Effective mass along ∇x from the ground state's density, in a body-centred cubic lattice with space group I4̄3d

In the infinite continuum, H = −∇² + (∇²√ρ)/√ρ has ground state √ρ, where

ρ = 1 − 0.4 C₁
C₁ = cos 3x cos 2y sin z − sin 3x cos y cos 2z + cyclic

For small k along ∇x the lowest band is φ|k|². Bound φ = m/m*, which is also a mean-field condensate's superfluid fraction at this density. “+ cyclic” adds the two images, under x → y → z → x, of all the terms before it in its sum.

Bounds and percentage ranges are rounded outwards (lower limits down, upper ones up). Percentages come from the printed numbers.

For periodic u, the state √ρ exp(iκ(x + u)) has energy κ²J, where J = ⟨ρ|∇(x + u)|²⟩ is a mean over the cell. The best u is exact to order κ², so φ = min J. Subdividing the cell proves 0.12 ≤ ρ ≤ 1.88, so φ ≥ 0.12. By Cauchy–Schwarz, any conserved current also gives a lower bound. A uniform one gives φ ≥ 1/⟨1/ρ⟩ ≥ 0.83, and straight streamlines (Leggett) the mean of each line's harmonic mean, φ ≥ 0.84. At fixed x, ρ averages to 1, so no u(x) improves on φ ≤ 1.

Any u has a residual r = ∇·ρ∇(x + u), and correcting it would lower J by exactly ⟨r (−∇·ρ∇)⁻¹ r⟩. Replacing ρ there by its extremes puts the minimum between J − R/0.12 and J − R/1.88, where R = ⟨r (−∇²)⁻¹ r⟩. These 31 waves are needed, with −∇²f = tf:

wave | t | mean square
f₁ = sin 3x cos 2y sin z + cos 3x cos y cos 2z | 14 | 1/4
f₂ = sin 2x sin 3y cos z − sin 2x sin y cos 3z | 14 | 1/4
f₃ = cos x cos 3y cos 2z + sin x cos 2y sin 3z | 14 | 1/4
f₄ = cos 2x cos y sin z | 6 | 1/8
f₅ = sin 2x cos 2y + sin 2x cos 2z | 8 | 1/2
f₆ = cos 2x cos 3y sin z − cos 2x cos y sin 3z | 14 | 1/4
f₇ = sin x sin 3y sin 2z + cos x sin 2y cos 3z | 14 | 1/4
f₈ = cos x sin 4y cos z + sin x sin y sin 4z | 18 | 1/4
f₉ = sin 4x cos 2y − sin 4x cos 2z | 20 | 1/2
f₁₀ = sin 2x cos 4y − sin 2x cos 4z | 20 | 1/2
f₁₁ = sin 2x cos 4y cos 2z + sin 2x cos 2y cos 4z | 24 | 1/4
f₁₂ = cos 4x cos 3y sin z + cos 4x cos y sin 3z | 26 | 1/4
f₁₃ = cos x sin 4y cos 3z − sin x sin 3y sin 4z | 26 | 1/4
f₁₄ = cos 2x cos 5y sin z + cos 2x cos y sin 5z | 30 | 1/4
f₁₅ = sin x sin 5y sin 2z − cos x sin 2y cos 5z | 30 | 1/4
f₁₆ = sin 4x cos 4y + sin 4x cos 4z | 32 | 1/2
f₁₇ = sin 4x cos 4y cos 2z − sin 4x cos 2y cos 4z | 36 | 1/4
f₁₈ = cos 6x cos y sin z | 38 | 1/8
f₁₉ = sin 5x sin 3y sin 2z + cos 5x sin 2y cos 3z | 38 | 1/4
f₂₀ = cos 2x cos 5y sin 3z − cos 2x cos 3y sin 5z | 38 | 1/4
f₂₁ = sin 6x cos 2y + sin 6x cos 2z | 40 | 1/2
f₂₂ = cos 5x sin 4y cos z + sin 5x sin y sin 4z | 42 | 1/4
f₂₃ = cos 4x cos 5y sin z − cos 4x cos y sin 5z | 42 | 1/4
f₂₄ = cos 6x cos 3y sin z − cos 6x cos y sin 3z | 46 | 1/4
f₂₅ = sin 4x cos 4y cos 4z | 48 | 1/8
f₂₆ = cos 5x sin 4y cos 3z − sin 5x sin 3y sin 4z | 50 | 1/4
f₂₇ = cos 4x cos 5y sin 3z + cos 4x cos 3y sin 5z | 50 | 1/4
f₂₈ = sin 6x cos 4y − sin 6x cos 4z | 52 | 1/2
f₂₉ = cos 6x cos 3y sin 3z | 54 | 1/8
f₃₀ = sin 5x sin 5y sin 2z − cos 5x sin 2y cos 5z | 54 | 1/4
f₃₁ = sin 6x cos 4y cos 2z + sin 6x cos 2y cos 4z | 56 | 1/4

∇x·∇C₁ = −3 f₁ + 2 f₂ + f₃. So u = 0 has r = 1.2 f₁ − 0.8 f₂ − 0.4 f₃ and R = 1.2²×(1/4)/14 + 0.8²×(1/4)/14 + 0.4²×(1/4)/14 ≈ 0.04000, giving 0.666 ≤ φ ≤ 0.979, which gains nothing from below. Next vary u in f₁.

−∇·(C₁∇f₁) = −(3/4) f₄ − (1/2) f₅ − (7/8) f₆ − (7/8) f₇ − (9/8) f₈ + (5/4) f₉ − (5/4) f₁₀ − (3/2) f₁₁ − (13/8) f₁₂ − (13/8) f₁₃ − (15/8) f₁₄ − (15/8) f₁₅ + 2 f₁₆ − (9/4) f₁₇ − (19/4) f₁₈ − (19/8) f₁₉ + (19/8) f₂₀ − (5/2) f₂₁ − (21/8) f₂₂ + (21/8) f₂₃ − (23/4) f₂₄ + 6 f₂₅ − (25/8) f₂₆ − (25/8) f₂₇ + (13/4) f₂₈ + (27/4) f₂₉ − (27/8) f₃₀ − (7/2) f₃₁

With coefficient c₁, J = 1 − 0.6 c₁ + 3.5 c₁². Near its minimum, u = 0.086 f₁ has J ≈ 0.974 and
r = −0.004 f₁ − 0.8 f₂ − 0.4 f₃ − 0.0258 f₄ − 0.0172 f₅ − 0.0301 f₆ − 0.0301 f₇ − 0.0387 f₈ + 0.043 f₉ − 0.043 f₁₀ − 0.0516 f₁₁ − 0.0559 f₁₂ − 0.0559 f₁₃ − 0.0645 f₁₄ − 0.0645 f₁₅ + 0.0688 f₁₆ − 0.0774 f₁₇ − 0.1634 f₁₈ − 0.0817 f₁₉ + 0.0817 f₂₀ − 0.086 f₂₁ − 0.0903 f₂₂ + 0.0903 f₂₃ − 0.1978 f₂₄ + 0.2064 f₂₅ − 0.1075 f₂₆ − 0.1075 f₂₇ + 0.1118 f₂₈ + 0.2322 f₂₉ − 0.1161 f₃₀ − 0.1204 f₃₁.
Then R ≈ 0.0159 (its largest parts being 72% from f₂, 18% from f₃ and 1.3% from f₂₄), so 0.84 ≤ φ ≤ 0.97. The best u has the symmetry of ∇x·∇ρ, and all such waves up to a cutoff give:

symmetrized waves in u | J ≤ | φ ≥ | φ ≤ | width/(1 − φ) | time
16 with t ≤ 14 | 0.960 | 0.938 | 0.959 | 48% | 1 ms
40 with t ≤ 26 | 0.960 | 0.939 | 0.959 | 46% | 2 ms
94 with t ≤ 50 | 0.9579 | 0.9501 | 0.9574 | 17% | 7 ms
213 with t ≤ 86 | 0.9570 | 0.9551 | 0.9569 | 4.2% | 9 ms
380 with t ≤ 128 | 0.95668 | 0.95636 | 0.95666 | 0.69% | 37 ms

So 1.04530 ≤ m*/m ≤ 1.04564. The table's percentages take 1 − φ as 0.04334. Second order in ρ − 1 gives 1 − 0.04000, which is provably too high, by 7.7% to 8.4% of 1 − φ.

Changing the modulation gives:

ρ | second order | certified φ
1 − 0.2 C₁ | 0.9900 | [0.9898, 0.9899]